A Delsarte–Yudin test of the harmonic frame {0, 1, 3, 9, 12, 26} modulo 30 as a ground state of exp(−2r)/r on ℂP⁵

N = 30 pure states of a system with 6 levels act as classical particles. Unit vectors x and y have the distance r = √(1 − |⟨x,y⟩|²). The energy E sums exp(−2r)/r over all 435 pairs, and E₀ is its minimum. The candidate is the states with amplitudes ω^(ja)/√6, where ω = exp(2πi/30), a runs over 0, 1, 3, 9, 12, 26, and j = 0, …, 29.

Bounds are rounded outwards (lower ones down, upper ones up). Unlike other decimals, differences from a bound (also as percentages) use its printed value.

Among the a, the differences 1, 2, …, 15 modulo 30 occur 1, 1, 2, 1, 1, 1, 1, 1, 2, 0, 1, 1, 1, 1, 0 times. So |Σ ω^(ja)|² = 8, 4, 5, 4, 3, 1, 8, 4, 5, 9, 8, 1, 8, 4, 0 for j = 1, …, 15, and dividing by 36 gives the squared overlaps.

Write exp(−2r)/r as f(t), with t = |⟨x,y⟩|². The zonal polynomials of ℂP⁵ are P₁ = (6t − 1)/5, P₂ = (28t² − 14t + 1)/15, P₃ = (120t³ − 108t² + 24t − 1)/35, … Decimals are calculated from unrounded values, and then rounded.
t | partners n | f | P₁ | P₂ | P₃
0 | 1 | 0.135335 | −1/5 | 1/15 | −1/35
1/36 | 4 | 0.141149 | −1/6 | 41/972 | −23/1944
1/12 | 2 | 0.153916 | −1/10 | 1/540 | 23/2520
1/9 | 8 | 0.16094 | −1/15 | −17/1215 | 121/8505
5/36 | 4 | 0.168443 | −1/30 | −131/4860 | 1111/68040
2/9 | 8 | 0.194334 | 1/15 | −59/1215 | 11/1215
1/4 | 2 | 0.204291 | 1/10 | −1/20 | 1/280
So E/N = ½ Σ n f = 2.46615. The candidate's structure factors S_k = 1 + Σ n P_k are S₁ = 0, S₂ = 43/81, S₃ = 227/189, so it's a 1-design. Any configuration's S_k are sums of squares, and for h = Σ c_k P_k,
2E/N = 30c₀ − h(1) + Σ n (f − h) + Σ_(k≥1) c_k S_k.
A bound needs h ≤ f and c₁, c₂, … ≥ 0.

With S₁ = 0 the 29 partners have the mean t = 4/29, so Jensen's inequality suggests a tangent there. At t = 4/29, f = 0.168176 and f′ = 0.278673, so the tangent is h = 0.176184 + 0.232228 P₁. The slack f − h = (t − 4/29)² f⁽²⁾(ξ)/2 is nonnegative, like every derivative of f. Hence E₀/N ≥ (30c₀ − h(1))/2 ≈ (30 × 0.176184 − 0.408412)/2, and
2.4385 ≤ E₀/N ≤ 2.4662.

These bounds differ by 0.0277, which is 11% of the 0.245 saved over random positions. Of the slack, 10.1% comes from t = 0, 26.6% from t = 1/36, 3.5% from t = 1/12, 3.4% from t = 1/9, under 0.1% from t = 5/36, 38.7% from t = 2/9 and 17.7% from t = 1/4. The candidate is not a ground state: numerical descent reaches a verified E/N ≤ 2.4393, which is below the candidate's E/N by 0.0269, or 97% of the gap. So 2.4385 ≤ E₀/N ≤ 2.4393.